Stark shift of cyclopent-4-ene-1,3-dione at 80 kV/cm

Treat cyclopent-4-ene-1,3-dione (SMILES O=C1C=CC(=O)C1) as a rigid rotor with principal axes a, b and c, ignoring nuclear spin. Its calculated dipole (B3LYP/def2-SVPD) is 1.82 D along the b axis. With no angular momentum about the field, a state is a function of the field's direction n = (x, y, z) in the frame (a, b, c). In GHz, with its rounded rotational constants, a coupling of 0.5034 per D·kV/cm and L = −i n×∇ on the unit sphere,

H = 6.67 L_x² + 2.19 L_y² + 1.66 L_z² − 73.3y.

Bound its lowest eigenvalue E, and how well 80 kV/cm orients the dipole. All claims are about this model, not about experiment.

Bounds, including derived ones and any figure marked "at least", are rounded outwards (lower ones down, upper ones up). Gaps and percentages come from the printed bounds.

The field term alone gives E ≥ −73.3. To use the kinetic energy, take Barta's bound E ≥ min Hψ/ψ with ψ = exp(k·n). The linear part of this local energy is (8.33k_y − 73.3)y, when k_x = k_z = 0, and the rest is −6.67(n×k)_x² − 2.19(n×k)_y² − 1.66(n×k)_z². Cancelling the linear part, with k ≈ (0, 8.8, 0), proves E ≥ −517, worse than before. The better choice k = (0, 2.2, 0) has

Hψ/ψ ≈ −54.974y − 8.034x² − 32.283z².

Add 32.29(x² + y² + z² − 1), which is zero, and complete the squares:

24.26x² + 32.29(y − 0.8513)² + 0.0072z² − 55.688.

Done in exact fractions, this gives E ≥ −55.69.

From above, k = (0, 3, 0) has |⟨n⟩| = coth 2|k| − 1/(2|k|) = 0.833346, with |k| = 3.00000, and energy (0.833346/3.00000)(4.165·3² − 73.3·3). Hence E ≤ −50.67.

For a convergent ladder, keep the spherical harmonics up to J, and within the rest replace the field term by its minimum, −73.3. That lowers H and leaves only shell J + 1 coupled; higher shells lie above 1.66(J + 2)(J + 3) − 73.3. At J = 0 the coupled levels solve E = −73.3²/[3(−64.97 − E)], the rest of shell 1 lies at −69.45 and −64.44, and the bound is the least of all these.

J | lower | Ritz (upper) | gap/|E| | time
0 | −86 | 0 | 167% | 5 ms
1 | −76 | −38 | 74% | 4 ms
2 | −66 | −48 | 35% | 5 ms
3 | −55.0 | −50.8 | 8.2% | 5 ms
4 | −51.63 | −51.36 | 0.52% | 6 ms
5 | −51.452 | −51.436 | 0.031% | 8 ms
6 | −51.44361 | −51.44281 | 0.0016% | 9 ms
7 | −51.443256 | −51.443225 | 6.0×10⁻⁵% | 10 ms
8 | −51.443245 | −51.443243 | 3.9×10⁻⁶% | 20 ms

So the exponentials miss E by 8.3% from below and 1.5% from above, and the ladder passes them at J = 3 and J = 3. Second-order perturbation theory, −(73.3²/8.33)/3 = −215, is too low by at least 160. Harmonic libration about the field, with quanta 15.60 and 31.27, gives half their sum less 73.3, or −49.87, too high by at least 1.5.

E is concave in the field, and its slope against the relative field is −73.3⟨cos⟩, for the angle between dipole and field. At 79.2 and 80.8 kV/cm it is at least −50.82821 and −52.05889, against at most −51.44324 midway. So (−50.82821 + 51.44324)/0.01 ≤ 73.3⟨cos⟩ ≤ (−51.44324 + 52.05889)/0.01, and for cyclopent-4-ene-1,3-dione ⟨cos⟩ lies in [0.83905, 0.83991]. The next eigenvalue of this H, 3.85 above E without a field, lies in [−36.18481, −36.18477] by the last row's matrices, which is 15.2584 to 15.2585 above it.

Gaps and ratios use the printed bounds unless stated. Intermediate decimals and uncertified values are each rounded from full precision, but the libration estimate uses the printed ones. The comparisons with E use the table's best bounds, which are tighter than the worked exponentials'.